Choosing N-representability conditions beyond P, Q and G: 11 electrons in 7 orbitals of the radical [O][SiH]=O

The radical HO₂Si (SMILES [O][SiH]=O, with its heavy atoms numbered from the left). It lies in the yz plane. Bond lengths in Å: O1–Si 1.52. We keep 11 electrons in 7 localized ROHF/def2-SVP orbitals of the doublet, and freeze the other 20. Filled in the mean field: 1 = sp(O3), 2 = sp(O1), 3 = px(O3), 4 = p(O1), 5 = πx(O1–Si). Half filled: 6 = p(O3). Empty: 7 = πx*(O1–Si).

H = Σ h_pq E_pq + ½ Σ (pq|rs)(E_pq E_rs − δ_qr E_ps), where E_pq = a_p†a_q + b_p†b_q, and a and b annihilate up and down electrons. Our bounds are for this finite model, defined by these rounded integrals, with h_pq = h_qp, (pq|rs) = (qp|rs) = (rs|pq) and all others zero. Repulsion integrals under 3 were replaced by their mean field. All energies are in millihartree.
h11 = −4686, h22 = −4863, h33 = −4409, h44 = −4498, h55 = −4352, h66 = −4450, h77 = −3319, h12 = 8, h14 = 9, h16 = 18, h24 = 13, h26 = 9, h35 = 75, h37 = −305, h46 = 17, h57 = −562
(11|11) = 885, (11|22) = 154, (11|33) = 681, (11|44) = 169, (11|55) = 174, (11|66) = 699, (11|77) = 282, (22|22) = 847, (22|33) = 171, (22|44) = 666, (22|55) = 620, (22|66) = 174, (22|77) = 344, (33|33) = 720, (33|44) = 190, (33|55) = 197, (33|66) = 662, (33|77) = 317, (44|44) = 700, (44|55) = 597, (44|66) = 193, (44|77) = 354, (55|55) = 622, (55|66) = 197, (55|77) = 372, (66|66) = 748, (66|77) = 303, (77|77) = 369
(13|13) = 77, (16|16) = 82, (17|17) = 12, (24|24) = 92, (25|25) = 79, (27|27) = 27, (36|36) = 35, (37|37) = 44, (45|45) = 31, (47|47) = 8, (57|57) = 86, (67|67) = 4
(11|12) = −8, (11|14) = −9, (11|16) = −6, (11|24) = 4, (11|26) = 18, (11|35) = −7, (11|37) = 126, (11|46) = −8, (11|57) = −28, (22|12) = −3, (22|14) = 4, (22|24) = −18, (22|26) = −31, (22|35) = −18, (22|37) = −24, (22|46) = 5, (22|57) = 175, (33|12) = −3, (33|14) = −5, (33|16) = −3, (33|24) = 5, (33|26) = 17, (33|35) = −5, (33|37) = 115, (33|46) = −7, (33|57) = −34, (44|14) = 4, (44|24) = −10, (44|26) = −18, (44|35) = −15, (44|37) = −24, (44|46) = 4, (44|57) = 139, (55|14) = 4, (55|24) = −5, (55|26) = −16, (55|35) = −15, (55|37) = −27, (55|46) = 4, (55|57) = 138, (66|12) = −3, (66|14) = −5, (66|16) = −6, (66|24) = 6, (66|26) = 19, (66|35) = −5, (66|37) = 106, (66|46) = −8, (66|57) = −29, (77|16) = 3, (77|24) = 4, (77|37) = −12, (77|57) = 7
(13|15) = −3, (13|17) = 27, (16|37) = −3, (23|25) = −4, (23|27) = −3, (24|57) = −10, (25|27) = 43, (25|47) = −3, (26|37) = 4, (26|57) = −9, (35|37) = −4, (35|57) = −10, (36|67) = 9, (45|47) = 11

How cheaply can we bound the energy E of the lowest doublet to within 0.15? The variational 2-RDM (two-electron reduced density matrix) lower bound, or bootstrap, is a semidefinite program. Its unknowns are the one- and two-body moments (expectation values), and it minimizes ⟨H⟩ under conditions that the true state meets. The moments that it finds, the minimizer, need not be those of any state. They can be taken real, and averaged over spin rotations and the changes of orbitals' signs that leave H unchanged. For an open shell, averaging over rotations makes the program smaller but the bound weaker. We start with the sum rules ⟨N⟩ = 11, ⟨E_pq N⟩ = 11⟨E_pq⟩ and ⟨S²⟩ = ¾, and with ⟨O†O⟩ ≥ 0 for every O that removes two electrons (the P condition), adds two (Q) or moves one (G). At each step we try further conditions, going on to larger ones, up to a limit, if none gains much. We shortlist them by their results, and from that list keep the cheapest that meets the target, or else the cheapest that gains at least nine tenths as much as the best.

For orbital 1, say, α1 = a1†a1, β1 = b1†b1, α1′ = 1 − α1, n1 = E11, m1 = 2 − n1, q1 = n1 − 1, S1 is its spin, and z1, s1 and d1 project on zero, single and double occupation. A configuration lists the number of electrons in each orbital. The upper bound comes from a trial state, here the lowest doublet eigenvector, at −28652.217. Its main configurations, with their weights rounded down, are 2222210 98.4%, 2222012 1.0%, 2222111 0.24%, 2202212 0.08%, 2212211 0.05%. Numbers are computed in floating point unless they are called proved. Proved bounds are rounded outwards. Unproved energies and gains can be off by 1 in their last digit, as we round them so that they add up. Working uses the printed numbers, an expectation value given without working uses the unrounded moments, and a 0 may be a small number rounded.

Step 1. P, Q and G give −28654.160, which leaves a gap of 1.943. We show a few of the moments, rounded, in units of 10⁻⁴. We mostly pick ones that differ a lot from the trial state's, or that a test below depends on.
moment | meaning | trial state | minimizer
q6 | excess electrons in p(O3) | 4 | 216
s6 | p(O3) singly occupied | 9996 | 9784
m3m5 | holes in px(O3) times holes in πx(O1–Si) | 0 | 206
m3n7 | holes in px(O3) times electrons in πx*(O1–Si) | 43 | 299
m5n7 | holes in πx(O1–Si) times electrons in πx*(O1–Si) | 452 | 540
E73 | an electron from px(O3) to πx*(O1–Si) | −82 | −241
E53² | a pair from px(O3) to πx(O1–Si) | 61 | 123
Against the trial state, the minimizer changes the terms of H that move no electrons by +4.24. Among the others, it saves most on moving an electron from px(O3) to πx*(O1–Si) (−2.50), then a pair from px(O3) to πx*(O1–Si) (−2.42), then a pair from πx(O1–Si) to πx*(O1–Si) (−0.78).

Erdahl's T1 condition is ⟨O†O + OO†⟩ ≥ 0 for any sum O of products of three annihilators. The three-body terms cancel. T2 is like T1, but for products of a creator followed by two annihilators. The negative eigenvalues of the whole T1 matrix, over spin orbitals, add up to −161 in those units, with most weight on products of the orbitals 557 (27%), 577 (21%), 357 (20%) and 337 (17%). Those of T2 add up to −1074, led by 3†57 (13%), 7†57 (12%), 7†37 (9%) and 5†57 (7%).

To find the numbered tests, we scan thousands of simple inequalities at the minimizer, and pick a few that it breaks, favouring short ones with a large estimated gain.

(1) An orbital that is empty or doubly occupied acts as a spin ½ (Anderson's pseudospin), which adding a pair flips. W = ¼[(n3 − 1)(n5 − 1) + (E35² + E53²)] is a product of the pseudospins of px(O3) and πx(O1–Si). It is ¼ or −¾ if neither is singly occupied, and otherwise 0. So W ≤ ¼(1 − s3).
⟨¼(1 − s3) − W⟩ = ⟨¼ m5 + ½ z3 − ¼ m3m5 − ½ E53²⟩ = ¼(298) + ½(34) − ¼(206) − ½(123) = −21.5, which is impossible. The trial state gives 34.

(2) This tests the amplitude for moving a pair from px(O3) to πx(O1–Si) with the T1 operators u = a5b5a7 and v = a3b3a7, writing (u,v) for ⟨u†v + vu†⟩.
(u,u) = ⟨α5β5α7 + α5′β5′α7′⟩ = ⟨α7 + α5′β5′ − α5′α7 − β5′α7⟩ = 168 + 118 − 142 − 128 = 16
(v,v) = ⟨α3β3α7 + α3′β3′α7′⟩ = ⟨α7 + α3′β3′ − α3′α7 − β3′α7⟩ = 168 + 34 − 80 − 70 = 52
(u,v) = ⟨a5†b5†b3a3⟩ = 61
For O = 2u − v, (O,O) = 4(16) + 52 − 4(61) = −128, which is impossible. The trial state gives 55.

T2′ extends T2 by letting each of its two squares add its own single annihilators, on any of the same orbitals, to O. Braces limit O to some orbitals. Three sets in braces give the orbitals for each of O's three factors. Doublet or quartet limits O to that spin. We can ask that a few orbitals have a positive reduced density matrix, with only the electron numbers and spins that the other orbitals can complete. Its higher moments are new unknowns, shared with any other condition on those orbitals. The Brillouin conditions are ⟨[H, E_pq]⟩ = 0, which holds in any eigenstate.
A condition's cost is its number of Lagrange multipliers: one for an equation or inequality, and r(r + 1)/2 for each spin block with r rows, which makes 3724 for P, Q and G. Its least eigenvalue is that of its matrix at the current minimizer, in the moments' units, with a row for each distinct product of operators. Its gain is the rise in the bound when we add it and solve again. A density matrix has a row for each allowed state. Higher moments are chosen to make the least eigenvalue as large as possible, even where kept conditions share them.
To search for good orbitals for a type of condition, we estimate the gains of many choices, solve with up to three of the most promising, and list the best. Other candidates may just take the orbitals of a numbered test. In all we solve with 11 conditions, and list 8.
condition | cost | least eigenvalue | gain
density matrix of {3,5} | 14 | −12 | 0.215
Brillouin conditions | 21 | – | 0.000
quartet T2 on {3,7}†{3,7}{5,7} | 21 | −26 | 0.462
(1) for every choice of orbitals | 42 | – | 0.102
quartet T1 on {2,3,4,5,7} | 55 | −1.6 | 0.004
T2′ on {3,7}†{5}{3,5,7} | 146 | −26 | 0.481
(2) for every choice of orbitals | 210 | – | 0.276
doublet T2 on {3,5,7} | 378 | −67 | 0.564
Nothing comes from the Brillouin conditions, since P, Q and G are the same in any orbitals, so that no rotation of the minimizer can lower its energy. We keep doublet T2 on {3,5,7}, and the gap falls to 1.379.

Step 2.
moment | meaning | trial state | minimizer
d7 | πx*(O1–Si) doubly occupied | 117 | 139
q6 | excess electrons in p(O3) | 4 | 91
s6 | p(O3) singly occupied | 9996 | 9909
S6·S7 | spin correlation of p(O3) and πx*(O1–Si) | −2 | 37
E73² | a pair from px(O3) to πx*(O1–Si) | −591 | −1084

The negative eigenvalues of T1 add up to −74, led by 567 (50%), 477 (28%), 577 (8%) and 357 (7%). Those of T2 add up to −668, led by 7†67 (18%), 6†57 (13%), 3†47 (11%) and 5†56 (7%).

(3) The spin of p(O3) can couple to πx*(O1–Si) only while that holds one electron, and S6·S7 is −¾ in a singlet and ¼ in a triplet. So S6·S7 ≤ ¼ s7.
⟨¼ s7 − S6·S7⟩ = ¼(31) − 37 = −29.25, which is impossible. The trial state gives 10.7. Mixing in 29.25/39.95 ≈ 73% of the trial state would repair it, so alone it can close at most that much of the gap.

We solve with 8 conditions, and list 6.
condition | cost | least eigenvalue | gain
(3) alone | 1 | – | 0.018
doublet T2 on {4,6}†{3,7}{3,5,7} | 136 | −40 | 0.216
density matrices of all pairs | 294 | −14 | 0.046
quartet T2 on {3,6,7}†{3,5,6,7}{4,5,6,7} | 465 | −11 | 0.299
T2′ on {3,6,7}†{3,7}{3,6,7} | 510 | −52 | 0.691
quartet T1 | 630 | −1.1 | 0.005
We keep T2′ on {3,6,7}†{3,7}{3,6,7}, and the gap falls to 0.688.

Step 3. The unit is now 10⁻⁵.
moment | meaning | trial state | minimizer
q6 | excess electrons in p(O3) | 39 | 1193
s6 | p(O3) singly occupied | 99961 | 98806
m3n7 | holes in px(O3) times electrons in πx*(O1–Si) | 429 | 753
m5n7 | holes in πx(O1–Si) times electrons in πx*(O1–Si) | 4517 | 4868
E73 | an electron from px(O3) to πx*(O1–Si) | −823 | −1362

The negative eigenvalues of T1 add up to −496, led by 567 (56%), 357 (19%), 557 (9%) and 577 (9%). Those of T2 add up to −2784, led by 7†67 (13%), 5†56 (12%), 7†37 (11%) and 3†57 (10%).

(4) X = α2′ + α3′ + α5′ − α7 takes integer values, so X(X − 1) ≥ 0.
⟨½X(X − 1)⟩ = ⟨α7 + α2′α3′ + α2′α5′ − α2′α7 + α3′α5′ − α3′α7 − α5′α7⟩ = 1441 + 17 + 7 − 32 + 58 − 212 − 1307 = −28, which is impossible. The trial state gives 21.2. So alone it can close at most 28/49.2 ≈ 57% of the gap.

We solve with 9 conditions, and list 6.
condition | cost | least eigenvalue | gain
(4) alone | 1 | – | 0.027
T2′ on {3,7}†{7}{3,5} | 115 | −53 | 0.067
quartet T2 on {3,6,7}†{3,6,7}{5,6,7} | 171 | −85 | 0.156
doublet T2 on {3,5,7}†{6}{3,5,7} | 171 | −166 | 0.101
density matrices of all pairs | 294 | −3.0 | 0.003
quartet T1 | 630 | −20 | 0.009
We keep quartet T2 on {3,6,7}†{3,6,7}{5,6,7}, and the gap falls to 0.532.

Step 4. The unit is now 10⁻⁴.
moment | meaning | trial state | minimizer
m3 | holes in px(O3) | 25 | 93
q6 | excess electrons in p(O3) | 4 | 97
s6 | p(O3) singly occupied | 9996 | 9903
E73 | an electron from px(O3) to πx*(O1–Si) | −82 | −128
E75 | an electron from πx(O1–Si) to πx*(O1–Si) | −626 | −668
Against the trial state, the minimizer changes the terms of H that move no electrons by +1.54. Among the others, it saves most on moving an electron from px(O3) to πx*(O1–Si) (−0.70), then an electron from πx(O1–Si) to πx*(O1–Si) (−0.45), then a pair from px(O3) to πx*(O1–Si) (−0.30).

The negative eigenvalues of T1 add up to −21, led by 567 (55%), 557 (18%), 577 (10%) and 277 (6%). Those of T2 add up to −118, led by 7†67 (30%), 7†57 (12%), 6†57 (7%) and 3†57 (6%).

We solve with 23 conditions, and list 12. From a long list like this one we also drop some at random, but never the best of all.
condition | cost | least eigenvalue | gain
quartet T1 on {1,2,3,4,5} | 55 | 9823 | 0.000
doublet T2 on {3,5,7}†{6}{3,5,7} | 171 | −17 | 0.005
density matrices of all pairs | 294 | 0 | 0.000
T2′ on {3,5}†{3,5,7}{3,5,7} | 321 | −1.5 | 0.017
doublet T2 on {3,5,7}†{3,6}{5,6,7} | 561 | −17 | 0.005
quartet T1 | 630 | 2.4 | 0.000
T1 on {1,2,3,5,7} | 875 | −2.7 | 0.011
T1 on {5,7}{1,2,3,5,7}{1,2,3,6,7} | 1312 | −5.7 | 0.012
T2′ on {3,6,7}†{3,5,7}{3,5,6,7} | 1602 | −10 | 0.320
T1 on {1,2,3,4,5,7} | 2695 | −3.0 | 0.016
T2 on {2,3,5,6,7}†{3,5,6}{3,5,7} | 2950 | −17 | 0.109
all of T1 | 6958 | −5.9 | 0.024
The last addition has cut the gain of doublet T2 on {3,5,7}†{6}{3,5,7} from 0.101 to 0.005. We keep T2′ on {3,6,7}†{3,5,7}{3,5,6,7}, and the gap falls to 0.212.

Step 5. The unit is now 10⁻⁵.
moment | meaning | trial state | minimizer
m3 | holes in px(O3) | 248 | 416
q6 | excess electrons in p(O3) | 39 | 283
s6 | p(O3) singly occupied | 99961 | 99716
E73 | an electron from px(O3) to πx*(O1–Si) | −823 | −931
E72² | a pair from sp(O1) to πx*(O1–Si) | −2375 | −2875

The negative eigenvalues of T2 add up to −626, led by 7†67 (17%), 7†57 (5%), 3†57 (5%) and 7†77 (4%).

condition | cost | least eigenvalue | gain
T2 on {2,3,5,6,7}†{3,5,6}{3,5,7} | 2950 | −45 | 0.006
doublet T2 on {1,2,3,5,6,7}†{3,5,7}{1,3,5,6,7} | 8001 | −47 | 0.027
T2′ on {2,3,5,6,7}†{2,3,5,7}{3,5,6,7} | 9150 | −54 | 0.104
We keep T2′ on {2,3,5,6,7}†{2,3,5,7}{3,5,6,7}, and the gap falls to 0.108.

These five additions cost 11811, and meet the target. Leaving out each addition in turn would lose 0.000, 0.000, 0.000, 0.000 and 0.104. So T2′ on {3,6,7}†{3,5,7}{3,5,6,7}, the costliest that the target can spare, could now be dropped, which would save 1602 and leave a gap of 0.108. For comparison, P, Q and G would leave 1.338 with all of T1 at a cost of 6958, or 0.013 with all of T2′ at a cost of 74781.

For the member of the multiplet with Sz = S, which S₊ annihilates, instead of the average over rotations, P, Q and G alone would cost 10675 and leave an energy gap of 0.834.

For the conditions that we kept, the Lagrange multipliers write H as a constant plus terms with nonnegative expectation values (a sum-of-squares certificate, too long to print). Rounding them and the trial state, checking in exact arithmetic and rounding the result outwards proves −28652.326 ≤ E ≤ −28652.217.
Evaluating the certificate in the trial state shows where the remaining gap is, rounded so as to add up: 0.001 in P, 0.041 in Q, 0.020 in G and 0.046 in T2′ on {2,3,5,6,7}†{2,3,5,7}{3,5,6,7}. The other conditions have under 0.001 each.